Model of an ion on its first red and second blue sidebands: which of two sectors lies lower

A doublet (σz = ±1, σ₊ = σ₋† = |↑⟩⟨↓|) couples to an untruncated oscillator a. In units of a's quantum,
H = a†a + 0.5σz + 1.5(aσ₊ + a†σ₋) + 0.3(a†²σ₊ + a²σ₋).
E₁ is the lowest energy among the states that H connects to |0,↓⟩ (no quanta), and E₂ the same for |0,↑⟩. Enclose E₂ − E₁.

Bounds, which may include a small safety margin, are rounded outwards (lower ones down, upper ones up), and pivots are rounded down. Gaps come from the printed numbers.

First sector. aσ₊ annihilates |0,↓⟩, and a†²σ₊ and a†σ₋ alternately generate |0,↓⟩, |2,↑⟩, |3,↓⟩, |5,↑⟩, |6,↓⟩, …. In this chain d(n) = ⟨n|H|n⟩ and β(n) = ⟨n−1|H|n⟩², counting sites from 0.
|3j,↓⟩: d(2j) = 3j − 0.5, β(2j) = 2.25(3j).
|3j+2,↑⟩: d(2j+1) = (3j+2) + 0.5 = 3j + 2.5, β(2j+1) = 0.09(3j+2)(3j+1).
Thus d = −0.5, 2.5, 2.5, 5.5, 5.5, 8.5, 8.5, 11.5, … and β = 0, 0.18, 6.75, 1.8, 13.5, 5.04, 20.25, 9.9, ….

Second sector. a²σ₋ annihilates |0,↑⟩, and a†σ₋ and a†²σ₊ alternately generate |0,↑⟩, |1,↓⟩, |3,↑⟩, |4,↓⟩, |6,↑⟩, ….
|3j,↑⟩: d(2j) = 3j + 0.5, β(2j) = 0.09(3j)(3j−1).
|3j+1,↓⟩: d(2j+1) = (3j+1) − 0.5 = 3j + 0.5, β(2j+1) = 2.25(3j+1).
Thus d = 0.5, 0.5, 3.5, 3.5, 6.5, 6.5, 9.5, 9.5, … and β = 0, 2.25, 0.54, 9, 2.7, 15.75, 6.48, 22.5, ….

In the second sector, ψ = (19, −20, 6, −4, 1) has Σψ² = 814 and Σdψ² = 180.5 + 200 + 126 + 56 + 6.5 = 569, and the links subtract 2(380√2.25 + 120√0.54 + 24√9 + 4√2.7) ≥ 1473.5, so ⟨H⟩ ≤ (569 − 1473.5)/814 ≤ −1.111. For any weight q > 0, a link can lower the energy by at most qψ(n)² + (β/q)ψ(n−1)², by a completed square. So H ≥ diag R, with R(n) = d(n) − q(n) − β(n+1)/q(n+1) and q(0) = 0. In the first sector, q(2j) = 0.75(3j) and q(2j+1) = 0.75(3j+2) give
R(2j) = 3j − 0.5 − 0.75(3j) − 0.12(3j+1) = 0.39j − 0.62,
R(2j+1) = 3j + 2.5 − 0.75(3j+2) − 3 = 0.75j − 2.
Beyond site 4, R(n) ≥ R(5) = −0.5 ≥ x = −0.733, so there the pivots of H − x, eliminated inwards by p(n) = d(n) − x − β(n+1)/p(n+1), are at least q(n). From q(5) = 6, rounding down:
p(4): 6.233 − 5.04/6 → 5.393
p(3): 6.233 − 13.5/5.393 → 3.729
p(2): 3.233 − 1.8/3.729 → 2.75
p(1): 3.233 − 6.75/2.75 → 0.778
p(0): 0.233 − 0.18/0.778 → 0.001
All are positive, so E₁ ≥ −0.733 > −1.111 ≥ E₂.

Conversely, for E₁, ψ = (50, −27, 25, −8, 5) has Σψ² = 3943 and Σdψ² = −1250 + 1822.5 + 1562.5 + 352 + 137.5 = 2624.5, and the links subtract 2(1350√0.18 + 675√6.75 + 200√1.8 + 40√13.5) ≥ 5483.5, so ⟨H⟩ ≤ (2624.5 − 5483.5)/3943 ≤ −0.725. For E₂, q(2j) = 0.75(3j) and q(2j+1) = 0.75(3j+1) give
R(2j) = 3j + 0.5 − 0.75(3j) − 3 = 0.75j − 2.5,
R(2j+1) = 3j + 0.5 − 0.75(3j+1) − 0.12(3j+2) = 0.39j − 0.49.
Beyond site 4, R(n) ≥ R(6) = −0.25 ≥ x = −1.119, and from q(5) = 5.25:
p(4): 7.619 − 15.75/5.25 → 4.619
p(3): 4.619 − 2.7/4.619 → 4.034
p(2): 4.619 − 9/4.034 → 2.387
p(1): 1.619 − 0.54/2.387 → 1.392
p(0): 1.619 − 2.25/1.392 → 0.002
Hence 0.378 ≤ E₁ − E₂ ≤ −0.725 + 1.119 = 0.394.

With more digits, and the two gaps' sum relative to the splitting of about 0.385:
last site kept | E₁ | E₂ | both gaps/splitting | decided | time
1 | [−1.25, −0.55] | [−1.75, −0.99] | 3.8 | no | 5 ms
2 | [−1.25, −0.67] | [−1.18, −1.06] | 1.8 | no | 7 ms
4 | [−0.7319, −0.7253] | [−1.1175, −1.1119] | 0.032 | yes | 6 ms
6 | [−0.73099, −0.73065] | [−1.11557, −1.11537] | 0.0014 | yes | 9 ms
8 | [−0.730924, −0.730913] | [−1.1155103, −1.1155057] | 4.1e-5 | yes | 8 ms
So −0.384598 ≤ E₂ − E₁ ≤ −0.384581 from the last row, against 1 without the coupling. The last row's upper states have ⟨a†a⟩ ≈ 1.03 and ⟨σz⟩ ≈ −0.589, against ⟨a†a⟩ ≈ 0.753 and ⟨σz⟩ ≈ −0.046 (uncertified).

With the couplings scaled by λ:
λ | E₂ − E₁
0.25 | [0.623, 0.624]
0.5 | [0.246, 0.247]
0.75 | [−0.121, −0.120]
1 | [−0.385, −0.384]
1.25 | [−0.252, −0.251]
1.5 | [−0.0383, −0.0382]
2 | [0.0000239, 0.0000240]
Both levels are continuous in λ, so they cross between λ = 0.5 and 0.75, and again between 1.5 and 2.